Bose–Hubbard model on the zigzag chain at fixed chemical potential: moment bootstrap

Each site of the infinite zigzag chain (short bonds join i to i + 1, and long bonds i to i + 2) holds any number of bosons, n = b†b. A site has 2 short bonds and 2 long bonds.
H = −Σ_short (b_i†b_j + h.c.) − ½ Σ_long (b_i†b_j + h.c.) + 5 Σ n_i(n_i − 1) − 10 Σ n_i.
Bound e, the lowest energy per site over all particle numbers.

Bounds and proved ranges are rounded outwards (lower ends down, upper ends up). Gaps come from the rounded bounds.

For a first lower bound, dropping (b_i − b_j)†(b_i − b_j) ≥ 0 from every bond leaves 5n(n − 1) − 13n on each site. For n = 0, 1, 2, … this convex function starts 0, −13, −16, −9, 8, so e ≥ −16.

Trial states give the upper bounds −12.529 from a mean-field product with ⟨n⟩ = 1.67 and |⟨b⟩| = 1.08; −12.662 from a product of clusters of 4 sites; −12.734, −12.782, −12.786 and −12.788 from matrix-product states of bond dimension 2, 4, 8 and 12.

The bootstrap works with the moments of a large periodic lattice's ground state, which stays a ground state when averaged over the space group, complex conjugation and the global phase. Let 1 be a neighbour of site 0 across a short bond and 2 be a neighbour across a long bond, and average over the choices. Then
e = −10⟨n⟩ + 5⟨b†²b²⟩ − 2⟨b₀†b₁⟩ − ⟨b₀†b₂⟩.
Minimizing this under constraints that the ground state obeys gives a lower bound. For any operators O, the matrix ⟨O†O′⟩ is positive (positivity), and ⟨[H, O]⟩ = 0 (stationarity). As no O can lower the energy, the matrix G(O, O′) = ½⟨O†[H, O′] + O′†[H, O]⟩ is positive too (stability). For example,
G(b, b) = 10⟨n⟩ − 10⟨b†²b²⟩ + 2⟨b₀†b₁⟩ + ⟨b₀†b₂⟩
G(b†, b†) = −10 + 10⟨n⟩ + 10⟨b†²b²⟩ − 2⟨b₀†b₁⟩ − ⟨b₀†b₂⟩
G(n, n) = 2⟨b₀†b₁⟩ + ⟨b₀†b₂⟩
G(b², b²) = 10⟨b†²b²⟩ − 20⟨b†³b³⟩ + 4⟨b₀†²b₀b₁⟩ + 2⟨b₀†²b₀b₂⟩
G(b†b², b†b²) = −20⟨b†³b³⟩ − 10⟨b†⁴b⁴⟩ + 4⟨b₀†²b₀b₁⟩ + 2⟨b₀†²b₀b₂⟩ + 2⟨b₀†³b₀²b₁⟩ + ⟨b₀†³b₀²b₂⟩
G(b†², b†²) = −20 + 80⟨n⟩ + 110⟨b†²b²⟩ + 20⟨b†³b³⟩ − 8⟨b₀†b₁⟩ − 4⟨b₀†b₂⟩ − 4⟨b₀†²b₀b₁⟩ − 2⟨b₀†²b₀b₂⟩
G(b, b†b²) = −10⟨b†³b³⟩ + 2⟨b₀†²b₀b₁⟩ + ⟨b₀†²b₀b₂⟩

The first rung is positivity for the operators 1, b₀², b₀³, and b, b† and n on site 0 and its 4 neighbours. Later rungs add stationarity and stability, which grow with the moments in use, and these groups of operators with their adjoints (not counting any that the first rung has):
hops (8 operators): b_i†b_j, n_j on bonds at site 0
far (48 operators): b within seven steps
two-step (20 operators): b_i†b_k for two-step paths that contain site 0, other than the hops
cubics (42 operators): b_i, n_i b_i, n_i b_j, b_i†b_j² on the hops' bonds
pairs (17 operators): b_i², b_i b_j there
quartics (25 operators): b_i†²b_i², b_i†²b_i b_j, n_i n_j there
integers: ⟨O†(n₀ − m)(n₀ − m − 1)O′⟩ is positive, for m = 0…3 and O of degree 2 or less
Each dual certificate is checked in interval arithmetic. Its residual is controlled by a priori bounds ⟨b†ᵏbᵏ⟩ ≤ 2.3, 3.0, 2.7, 1.5, … for k = 1, 2, …, which follow from G(bᵏ, bᵏ) ≥ 0.

Each row keeps the earlier constraints. Where there was a choice, the first column shows the gap that each candidate would leave, and the best was taken. Gaps to −12.788 are relative to the size of the best trial state's hopping energy, which is 3.71.
gap if added | added | moments | largest matrix | e ≥ | gap | seconds (other candidates excluded)
– | first rung | 11 | 6 | −16.201 | 92% | 0.03
– | stationarity and stability | 17 | 6 | −16.201 | 92% | 0.03
hops 17%, far 92%, two-step 22%, cubics 25%, pairs 92%, quartics 54%, integers 87% | hops | 84 | 14 | −13.435 | 17% | 0.06
far 17%, two-step 15%, cubics 13%, pairs 14%, quartics 9.3%, integers 17% | quartics | 221 | 39 | −13.134 | 9.3% | 0.2
far 9.3%, two-step 7.1%, cubics 8.7%, pairs 9.3%, integers 7.8% | two-step | 407 | 59 | −13.053 | 7.1% | 0.6
far 7.1%, cubics 6.4%, pairs 7.1%, integers 5.7% | integers | 441 | 59 | −13.000 | 5.7% | 0.9
far 5.7%, cubics 4.7%, pairs 5.7% | cubics | 610 | 59 | −12.961 | 4.7% | 1
far 3.6%, pairs 4.6% | far | 1191 | 59 | −12.923 | 3.6% | 6
– | pairs | 1191 | 59 | −12.923 | 3.6% | 6
The last rung has 175 stationarity equations. Its gap is 13% without stability, 7.5% without quartics, 5.7% without hops, 5.7% without cubics, 5.1% without integers, 5.0% without two-step, 4.6% without far, 3.8% without stationarity and still 3.6% without pairs.

Some optimal moments of the first and last rungs follow. They are uncertified, and quantities at an optimum use their unrounded values. Extremizing a moment on the last rung, with the energy held below the best trial state's, proves a range for it. A dash marks a first-rung moment that isn't in e, or a range that wasn't calculated.
moment | first rung | last rung | proved range
⟨n⟩ | 1.80 | 1.69 | 1.55 to 1.82
⟨b†²b²⟩ | 1.44 | 1.54 | 1.22 to 1.84
⟨b₀†b₁⟩ | 1.80 | 1.27 | 1.13 to 1.37
⟨b₀†b₂⟩ | 1.800 | 1.190 | –
⟨n₀n₁⟩ | – | 2.761 | –
⟨b†³b³⟩ | – | 0.436 | –
At the last optimum, G(b, b†b²)² ≤ G(b, b) G(b†b², b†b²) reads 0.392² ≤ 5.21 × 2.46. The density is strictly between 1 and 2, which excludes a Mott insulator of integer filling. In all, −12.923 ≤ e ≤ −12.788. Fitted to the last rung's moments, the operator A ≈ b₀ + 1.14n₀b₀ − 0.86 Σ_short b_j − 0.37 Σ_long b_j + 0.29n₀ Σ_short b_j + 0.14n₀ Σ_long b_j − 0.35 Σ_short n_j b_j − 0.2 Σ_long n_j b_j has ⟨A†A⟩ = 0.047 before rounding, against 1.7 for its first term alone, so its square is a nearly tight constraint.

With stationarity, stability, hops, quartics and two-step added, at other chemical potentials:
coefficient of Σ n | e ≥ | trial state's e | ⟨n⟩
−5 | −5.95 | −5.79 | 0.95 to 1.30
−15/2 | −9.13 | −8.93 | 1.20 to 1.59
−25/2 | −17.59 | −17.32 | 1.72 to 2.10
−15 | −22.76 | −22.47 | 1.98 to 2.35